Weighted cluster bounds for the Hubbard model of poly(o-phenylene vinylene)

An infinite chain of C8H6 units is modelled by one π orbital on each of the sites A, B, C, D, E, F, G, L (carbon). Each cell's bonds, with the far end's cell offset in brackets, are of six types:
  α: G–L, with t = 2.6
  β: A–B, with t = 2.4
  γ: A–F, B–C, with t = 2.4
  δ: C–D, E–F, with t = 2.4
  ζ: D–E, with t = 2.4
  θ: B–G, L–A(1), with t = 2.2
Coordination numbers are 3 for A and B, and 2 for C, D, E, F, G and L.

  H = −Σ_bonds t T_ij + Σ_sites (U/2) q_i²,

with T_ij = Σ_σ (c†_iσ c_jσ + h.c.) and q_i = n_i − 1. Here U = 8. Energies are in eV. There are n = 15/16 electrons per site, or 15/2 per cell (the neutral chain has 8 per cell, so it is doped), and e is the ground-state energy per site. How well do clusters of 2 to 7 sites, and stars, bound e from below?

Bounds are rounded outwards (lower ones down, upper ones up), and levels are rounded down unless marked “about”. Unless stated otherwise, gaps and percentages come from the printed numbers.

Single bonds. Sharing each site's terms equally among its bonds writes H − μ Σ q_i, with μ = −5.6, as a sum of two-site operators h.
  α, 1 per cell (1 = G, 2 = L): h = −2.6 T_12 + 2(q_1² + q_2²) + 2.8(q_1 + q_2). Its lowest level, with two electrons, is 2 − 0.4√194 ≥ −3.5714.
  β, 1 per cell (1 = A, 2 = B): h = −2.4 T_12 + (4/3)(q_1² + q_2²) + (28/15)(q_1 + q_2). Its lowest level, with two electrons, is 4/3 − (4/15)√349 ≥ −3.6485.
  γ, 2 per cell (1 = A, 2 = F): h = −2.4 T_12 + (4/3) q_1² + 2 q_2² + (28/15) q_1 + 2.8 q_2. Its lowest level, with two electrons, is −3.4580.
  δ, 2 per cell (1 = C, 2 = D): h = −2.4 T_12 + 2(q_1² + q_2²) + 2.8(q_1 + q_2). Its lowest level, with one electron, is −3.2.
  ζ, 1 per cell (1 = D, 2 = E): the same h as δ.
  θ, 2 per cell (1 = B, 2 = G): h = −2.2 T_12 + (4/3) q_1² + 2 q_2² + (28/15) q_1 + 2.8 q_2. Its lowest level, with two electrons, is −3.0827.
A cell has ⟨Σ q_i⟩ = −0.5, so e ≥ [−3.5714 − 3.6485 + 2 × (−3.458) + 2 × (−3.2) − 3.2 + 2 × (−3.0827) + 5.6 × 0.5]/8 ≥ −3.3877.

Stars. Give each site its own terms, with μ = −1, and half of each of its bonds. Its neighbours then enter through a single orbital 2, with hopping ½√(Σt²).
  A and B: Σt² = 2 × 2.4² + 2.2², so h = −√4.09 T_12 + 4 q_1² + q_1, with lowest level −2.5552 at N = 2.
  C and F: Σt² = 2 × 2.4², so h = −√2.88 T_12 + 4 q_1² + q_1, with lowest level −1.9814 at N = 2.
  D and E: Σt² = 2 × 2.4², so h = −√2.88 T_12 + 4 q_1² + q_1, with lowest level −1.9814 at N = 2.
  G and L: Σt² = 2.6² + 2.2², so h = −√2.9 T_12 + 4 q_1² + q_1, with lowest level −1.9916 at N = 2.
So e ≥ [2 × (−2.5552) + 2 × (−1.9814) + 2 × (−1.9814) + 2 × (−1.9916) + 1 × 0.5]/8 = −2.0649.

Upper bounds come from trial states. Uncorrelated sites, filled at random so as to minimize just the on-site terms, have energy 0.25. A Hartree–Fock state (local spins up to 0.31, hardly any net spin) gives e ≤ −1.2740. Matrix-product states of bond dimension 16, 40 and 100 give e ≤ −1.5653, −1.6112 and −1.6196. A gap is the distance from a lower bound to −1.6196, relative to the energy 0.25 + 1.6196 = 1.8696 gained over the uncorrelated sites.

Anderson's clusters. Averaging a ground state over the lattice's symmetries keeps its energy and gives equivalent terms equal means. The equivalent sites are A ~ B, C ~ F, D ~ E and G ~ L. So if a cluster operator h has the same total coefficient, for each type of term, as one cell of H − μ Σ q_i, then 8e + 0.5μ = ⟨h⟩, which is at least the lowest level λ of h over all sectors of particle number and Sᶻ. Each bound has its own best μ, and a cluster's means refer to a mixture of the lowest states of h with the right density. Several clusters (I, II, …) may share h, and then their λ add. In equal sharing, each of them counts once for every symmetric copy that it has per cell. The table gives the lower bound on e when each total is shared equally, and when the shares are optimized. Sites are named by position, so B1 is site B of cell 1.
row | sites | shape | bonds | largest sector | equal weights | optimized | gap | seconds
(a) | A0 E0 F0; B0 G0 L0; C0 D0 E0; A0 B0 C0 | path; path; path; path | 1γ 1δ; 1α 1θ; 1δ 1ζ; 1β 1γ | 9 | −2.3874 | −2.2541 | 34% | 0.3
(b) | C0 D0 E0; B0 G0 L0; A0 B0 C0 | path; path; path | 1δ 1ζ; 1α 1θ; 1β 1γ | 9 | −2.5369 | −2.3653 | 40% | 0.2
(c) | A0 B0 C0 G0; A0 D0 E0 F0; B0 C0 G0 L0 | star; path; path | 1β 1γ 1θ; 1γ 1δ 1ζ; 1α 1γ 1θ | 36 | −2.1951 | −1.9618 | 18% | 0.5
(d) | A0 B0 C0 G0; A0 D0 E0 F0; B0 G0 L0 A1 | star; path; path | 1β 1γ 1θ; 1γ 1δ 1ζ; 1α 2θ | 36 | −2.1197 | −1.9398 | 17% | 0.4
(e) | A0 B0 C0 G0 L0; A0 C0 D0 E0 F0 | tree; path | 1α 1β 1γ 1θ; 1γ 2δ 1ζ | 100 | −1.9990 | −1.8643 | 13% | 0.4
(f) | A0 B0 C0 D0 G0 L0; A0 B0 C0 D0 E0 F0 | tree; 6-ring | 1α 1β 1γ 1δ 1θ; 1β 2γ 2δ 1ζ | 400 | −2.0259 | −1.8066 | 10% | 0.9
(g) | A0 B0 C0 D0 E0 G0 L0 | tree | 1α 1β 1γ 1δ 1ζ 1θ | 1225 | −1.8810 | −1.7822 | 8.7% | 1
With equal weights (f) loses to some smaller cluster. Optimized, (e) with 5 sites beats every equal-weight row.

Number the sites as listed, from 1. Row (b) has bonds δ 12, ζ 23 in I, α 23, θ 12 in II and β 12, γ 23 in III. Its optimized weights, at μ = −1.37, round to
  h on I = −4.8 T_12 − 2.4 T_23 + 3.58 q_1² + 8.14 q_2² − 0.14 q_3² + 1.45 q_1 + 2.94 q_2 − 0.2 q_3.
  h on II = −2.6 T_23 − 4.4 T_12 + 2.18 q_1² + 7.77 q_2² + 0.23 q_3² + 1.14 q_1 + 2.72 q_2 + 0.02 q_3.
  h on III = −2.4 T_12 − 4.8 T_23 − 0.21 q_1² + 6.03 q_2² + 4.42 q_3² − 0.18 q_1 + 1.78 q_2 + 1.29 q_3.
With 0, 1, 2, … electrons the lowest levels are about 7.39, −1.74, −6.435, −6.433, −6.38, 1.73, 15.77 on I; 6.30, −2.17, −6.398, −6.399, −5.85, 1.04, 14.06 on II; 7.35, −1.54, −6.783, −6.774, −6.769, 1.17, 13.13 on III. The proved minima give e ≥ [−6.4354 − 6.3988 − 6.7827 + 1.37 × 0.5]/8 ≥ −2.3665. A separate certificate, not shown, has less rounded coefficients, and its own minima over all particle numbers give −2.3653.

Row (g) has bonds α 67, β 12, γ 23, δ 34, ζ 45, θ 26. In its certificate, at μ = −1.34, h is the sum over rows of the coefficient times the average of the operators.
operators | equal share | mean at equal shares (uncertified) | optimized coefficient, rounded
q_i² on A and B, total 8:
  q_1² | 1/2 | 0.15 | 0.97
  q_2² | 1/2 | 0.38 | 7.03
q_i² on D and E, total 8:
  q_4² | 1/2 | 0.32 | 6.8
  q_5² | 1/2 | 0.18 | 1.2
q_i² on G and L, total 8:
  q_6² | 1/2 | 0.32 | 6.66
  q_7² | 1/2 | 0.21 | 1.34
q_i on A and B, total 2.68:
  q_1 | 1/2 | −0.06 | 0.39
  q_2 | 1/2 | −0.05 | 2.29
q_i on D and E, total 2.68:
  q_4 | 1/2 | −0.04 | 2.32
  q_5 | 1/2 | −0.08 | 0.36
q_i on G and L, total 2.68:
  q_6 | 1/2 | −0.03 | 1.74
  q_7 | 1/2 | −0.05 | 0.94
The terms that leave no choice add −2.6 T_67 − 2.4 T_12 − 4.8 T_23 − 4.8 T_34 − 2.4 T_45 − 4.4 T_26 + 8 q_3² + 2.68 q_3.
The levels are about 21.28, 8.44, −1.93, −8.21, −12.53, −13.92, −14.926, −14.928, −13.61, −10.95, −7.82, 0.19, 10.39, 25.14, 42.72. The proved minimum gives e ≥ [−14.9281 + 1.34 × 0.5]/8 ≥ −1.7823. A separate certificate with less rounded coefficients gives −1.7822. Equal weights let ⟨q_2²⟩ exceed ⟨q_1²⟩ by 0.23, and the optimum brings both to about 0.33.

Reweighting (g) gains 0.0988, or 38% of its gap at equal weights. By the unrounded bounds of separate runs, reweighting only q_i² gives 80% of that gain and only q_i gives 1%.

The gap 0.1626 of (g) splits among the terms of H by the difference of their uncertified means:
term | coefficient per site | mean in the bound | in the best trial state | part of the gap
T_ij on α bonds | −0.325 | 1.427 | 1.300 | 0.041
T_ij on β bonds | −0.3 | 1.050 | 0.898 | 0.046
T_ij on γ bonds | −0.6 | 0.988 | 1.020 | −0.019
T_ij on δ bonds | −0.6 | 1.232 | 1.208 | 0.014
T_ij on ζ bonds | −0.3 | 1.100 | 1.019 | 0.024
T_ij on θ bonds | −0.55 | 0.960 | 0.837 | 0.068
q_i² on A and B | 1 | 0.330 | 0.326 | −0.004
q_i² on C and F | 1 | 0.290 | 0.278 | −0.012
q_i² on D and E | 1 | 0.286 | 0.280 | −0.006
q_i² on G and L | 1 | 0.280 | 0.291 | 0.011

Result: −1.7822 ≤ e ≤ −1.6196 eV, a gap of 8.7%. The lower bound comes from the separate certificate for row (g). The best mean-field energy found, −1.2740, is too high by 0.3456 to 0.5082.